Local energies of the spin-(1, 3/2) XXZ bond-alternating chain

Each cell n ∈ ℤ has spins aₙ and bₙ of lengths 1 and 3/2 (ħ = 1), and

H = Σₙ [aˣₙbˣₙ + aʸₙbʸₙ + 0.25 aᶻₙbᶻₙ + 0.5 (bˣₙaˣₙ₊₁ + bʸₙaʸₙ₊₁) + 0.125 bᶻₙaᶻₙ₊₁].

Bound the ground-state energy per cell, e, by Barta's inequality with Jastrow functions.

Bounds are rounded outwards (lower ones down, upper ones and ⟨H⟩ up), but a fraction's decimal after ≈ is rounded to the nearest. Gaps come from the printed bounds.

Turning every aₙ by π about z leaves no positive off-diagonal element. The ground state is then nonnegative, so for any ψ > 0, e is an average of the local energy Hψ/ψ per cell over configurations, and at least its minimum. For spins of length s and z component m, put ψ = φ Π √binomial(2s, s + m). A step from m to m ± 1 then contributes s ∓ m in place of a square root. A pattern lists the sites in the order a₁, b₁, a₂, … and repeats. In patterns, +, 0 and − are m = 1, 0 and −1. Single and double arrows are m = ±½ and ±3/2.

For φ = 1 the local energy is 0.5625 on +⇑, −1.3125 on +↑, −3.1875 on +↓, −5.0625 on +⇓ and −2.25 on 0⇑, and a search of all patterns finds nothing lower than −5.0625.

For φ = Πₙ u^((aᶻₙ)²) v^((bᶻₙ)²), lowering aᶻₙ and raising bᶻₙ multiplies φ by u^(−2aᶻₙ + 1) v^(2bᶻₙ + 1); lowering bᶻₙ and raising aᶻₙ₊₁, by u^(2aᶻₙ₊₁ + 1) v^(−2bᶻₙ + 1) (with the values before the move).

pattern | local energy | at u = 7/6, v = 5/4
+⇑ | 0.5625 | 0.5625
+↑ | 0.1875 − 1.5u⁻¹v² | −1.8214
+↓ | −0.1875 − 3u⁻¹ | −2.7589
+⇓ | −0.5625 − 4.5u⁻¹v⁻² | −3.0311
0↑ | −1.5u − 0.75uv² | −3.1172

Each piece of the local energy depends on at most two consecutive spins, so a configuration is a path through overlapping words, and the lowest is a cycle. The table shows a few, including the lowest from a search of them all, the pattern 0↑, so e ≥ −399/128 ≈ −3.1172.

For φ = Πₙ u^((aᶻₙ)²) v^(2 aᶻₙbᶻₙ) w^(aᶻₙaᶻₙ₊₁) t^(2 bᶻₙaᶻₙ₊₁), lowering aᶻₙ and raising bᶻₙ multiplies φ by u^(−2aᶻₙ + 1) v^(2aᶻₙ − 2bᶻₙ − 2) w^(−aᶻₙ₋₁ − aᶻₙ₊₁) t^(−2bᶻₙ₋₁ + 2aᶻₙ₊₁); lowering bᶻₙ and raising aᶻₙ₊₁, by u^(2aᶻₙ₊₁ + 1) v^(−2aᶻₙ + 2bᶻₙ₊₁) w^(aᶻₙ + aᶻₙ₊₂) t^(2bᶻₙ − 2aᶻₙ₊₁ − 2).

pattern | local energy | at u = 15/17, v = 19/23, w = 10/11, t = 11/12
+⇑ | 0.5625 | 0.5625
+↑ | 0.1875 − u⁻¹v⁻¹w⁻²t − 0.5u⁻¹vw⁻²t⁻¹ | −1.9521
+↓ | −0.1875 − 2u⁻¹vw⁻²t³ − u⁻¹v³w⁻²t | −2.6413
+⇓ | −0.5625 − 3u⁻¹v³w⁻²t⁵ − 1.5u⁻¹v⁵w⁻²t³ | −2.6731
+↓−↑ | −0.0625 − 0.5u⁻¹v⁻¹w²t⁻¹ − 2u⁻¹vw²t⁻³ | −2.6900
+⇓−⇑ | −0.1875 − 3u⁻¹v³w²t⁻⁵ | −2.6349
0↑0↓ | −0.5uv⁻³t − 1.5uv⁻¹t⁻¹ − 0.25uvt⁻³ | −2.7018
−⇑−↑ | −0.375 − u⁻¹vw⁻²t⁵ − 2.25u⁻¹v³w⁻²t³ − 0.5u⁻¹v⁵w⁻²t | −2.6898
+↑−↓0↑+⇓ | −5/64 − 0.25(u⁻¹v⁻³wt + u⁻¹v⁻¹t + u⁻¹v⁻¹wt + uv⁻¹t⁻³) − 0.375u⁻¹vt³ − 0.125(u⁻¹v³w⁻¹t⁻¹ + uv⁻³t⁻¹ + uv⁻³t³) − 0.75u⁻¹v³w⁻¹t − 0.0625uv³t⁻³ | −2.6978

With words of five spins, the search finds no cycle below the pattern 0↑0↓, so e ≥ −2.7018.

A matrix-product state of bond dimension 32 gives e ≤ −2.574. Each row below optimizes one factor for every product of z components of its type and of even degree. Distances count places in the order above. The factors printed above were simplified, so a row of the same type can do better. A gap is the distance to −2.574 as a fraction of |e| ≈ 2.574.

products | factors | e ≥ | gap | some lowest patterns | ⟨H⟩ in ψ | time
one site | 2 | −2.993 | 16% | +↓, 0↑, −⇑ | −2.044 | 0.01 s
pairs, distance ≤ 1 | 4 | −2.748 | 6.8% | +⇑−⇓, +↑−↓, 0↑0↓ | −2.464 | 0.02 s
pairs, distance ≤ 2 | 6 | −2.692 | 4.6% | −⇑, +↓−↑, +⇓−⇑ | −2.488 | 0.05 s
pairs, distance ≤ 3 | 8 | −2.674 | 3.9% | 0↑0↓, +↑−⇓0↑, +↓−↓0↑ | not computed | 0.4 s
degree ≤ 4, distance ≤ 1 | 8 | −2.724 | 5.8% | −⇑, +⇑−⇓, +↑−↓ | −2.463 | 0.07 s
degree ≤ 4, distance ≤ 2 | 20 | −2.671 | 3.8% | +⇑−⇓, +↑0⇓, +↑−↓ | −2.502 | 1 s

So local energies and that state give −2.671 ≤ e ≤ −2.574. The lower bound comes from the optimized factors of the row “degree ≤ 4, distance ≤ 2”, by a separate certificate that is not printed. For comparison, locally translation-invariant density matrices on five spins give e ≥ −2.622 (0.7 s), a gap of 0.048, which is 2.0 times narrower than the 0.097 of local energies. Altogether, with those density matrices, −2.622 ≤ e ≤ −2.574.